First stop band for sound in a laminate of six layers

Longitudinal waves cross an infinite laminate of period 1, obeying −(p u′)′ = λ w u with λ = (2πν)². Its layers have thicknesses d = 0.1, 0.05, 0.15, 0.1, 0.4 and 0.2, moduli p = 50, 4, 1, 20, 50 and 1, and densities w = 3, 3, 5, 8, 1 and 8. Bound the frequencies ν₁ and ν₂ at the edges of the first gap.

Bounds are rounded outwards (lower ones down, upper ones up). Percentages come from the printed numbers, and those after “at least” are rounded down.

The edges are the two lowest antiperiodic eigenvalues λⱼ = 1/xⱼ, and by Hadamard's theorem the period's transfer matrix has (2 + tr T)/4 = Π(1 − λxⱼ). A layer with r = d/p, m = wd and φ² = λrm multiplies (u, pu′) by [[cos φ, r sin φ/φ], [−λm sin φ/φ, cos φ]]. The running product T is a power series with exact rational coefficients, shown here cut short and rounded:

through layer | r | m | T₁₁ | T₁₂ | T₂₁ | T₂₂
1 | 0.002 | 0.3 | 1 − 0.0003λ + 1.5000×10⁻⁸λ² | 0.002 − 0.0000002λ | −0.3λ + 0.00003λ² | 1 − 0.0003λ + 1.5000×10⁻⁸λ²
2 | 0.0125 | 0.15 | 1 − 0.0049875λ + 1.9896×10⁻⁶λ² | 0.0145 − 9.7313×10⁻⁶λ | −0.45λ + 0.00040313λ² | 1 − 0.0015375λ + 5.6648×10⁻⁷λ²
3 | 0.15 | 0.75 | 1 − 0.12874λ + 0.0021360λ² | 0.1645 − 0.0038685λ | −1.2λ + 0.043519λ² | 1 − 0.0686625λ + 0.00082560λ²
4 | 0.005 | 0.8 | 1 − 0.13674λ + 0.0026157λ² | 0.1695 − 0.0045441λ | −2λ + 0.14944λ² | 1 − 0.20226λ + 0.0041461λ²
5 | 0.008 | 0.4 | 1 − 0.15434λ + 0.0040390λ² | 0.1775 − 0.0064377λ | −2.4λ + 0.20755λ² | 1 − 0.27166λ + 0.0063240λ²
6 | 0.2 | 1.6 | 1 − 0.79434λ + 0.10011λ² | 0.3775 − 0.099837λ | −4λ + 0.92382λ² | 1 − 0.71566λ + 0.079504λ²

The full, unrounded product has
(2 + tr T)/4 ≈ 1 − 0.3775 λ + 0.0449033 λ² − 0.00198215 λ³ + 4.51790×10⁻⁵ λ⁴ − 6.27469×10⁻⁷ λ⁵ + …

The xⱼ are the Green's operator's eigenvalues, all positive, and Newton's identities give its traces sₙ = Σ xⱼⁿ:
s₁ = Σr Σm/4 = 0.3775×4/4 = 0.3775
s₂ ≈ 0.3775 s₁ − 0.0449033 × 2 ≈ 0.0526997
s₃ ≈ 0.3775 s₂ − 0.0449033 s₁ + 0.00198215 × 3 ≈ 0.00888959
s₄ ≈ 0.3775 s₃ − 0.0449033 s₂ + 0.00198215 s₁ − 4.51790×10⁻⁵ × 4 ≈ 0.00155698
s₅ ≈ 0.3775 s₄ − 0.0449033 s₃ + 0.00198215 s₂ − 4.51790×10⁻⁵ s₁ + 6.27469×10⁻⁷ × 5 ≈ 0.000279129

Since x₁ ≤ s₁, ν₁ ≥ 0.259 (Lyapunov, Krein). The ratio sₙ/sₙ₋₁ bounds x₁ from below, being a weighted mean of the xⱼ. Likewise the roots of (s₃ − xs₂)(s₅ − xs₄) = (s₄ − xs₃)² are Ritz values, and bound x₁ and x₂ from below. From these s₂ to s₅, x² − 0.28706x + 0.018878 ≈ 0, so x₁ ≥ 0.18503 and x₂ ≥ 0.102. Each leaves less of s₅ for the other: x₁⁵ + x₂⁵ ≤ s₅, with x₂ ≤ x₁, gives x₁ ≤ 0.19305 and x₂ ≤ 0.145. The exact traces confirm all four. Without rounding, in terms of ν = 1/(2π√x), and ending at other traces, against a true gap of about 0.08132 (uncertified, from the roots of 2 + tr T):

last trace | ν₁ | ν₂ | share of the gap proved
1 | ≥ 0.259 | ≥ 0.366 | none
2 | [0.332, 0.426] | ≥ 0.395 | none
3 | [0.349, 0.388] | ≥ 0.397 | 11.1%
4 | [0.357, 0.379] | [0.403, 0.925] | 29.5%
5 | [0.3622, 0.3700] | [0.419, 0.499] | 60.3%
6 | [0.3649, 0.3660] | [0.439, 0.453] | 89.8%
7 | [0.365305, 0.365402] | [0.4455, 0.4475] | 98.5%
8 | [0.3653413, 0.3653504] | [0.44650, 0.44679] | 99.8%
9 | [0.3653446, 0.3653456] | [0.446644, 0.446685] | 99.97%

Nine traces take 39 ms and forbid 0.3653456 < ν < 0.446644, a band 20% as wide as its central frequency. By their upper bounds, the two edges supply at least 50% and 33% of s₁, and 76% and 23% of s₃. The travel time is Σ√(rm) ≈ 0.0245 + 0.0433 + 0.335 + 0.0632 + 0.0566 + 0.566, so Bragg's condition gives ν ≈ 0.459, above the gap.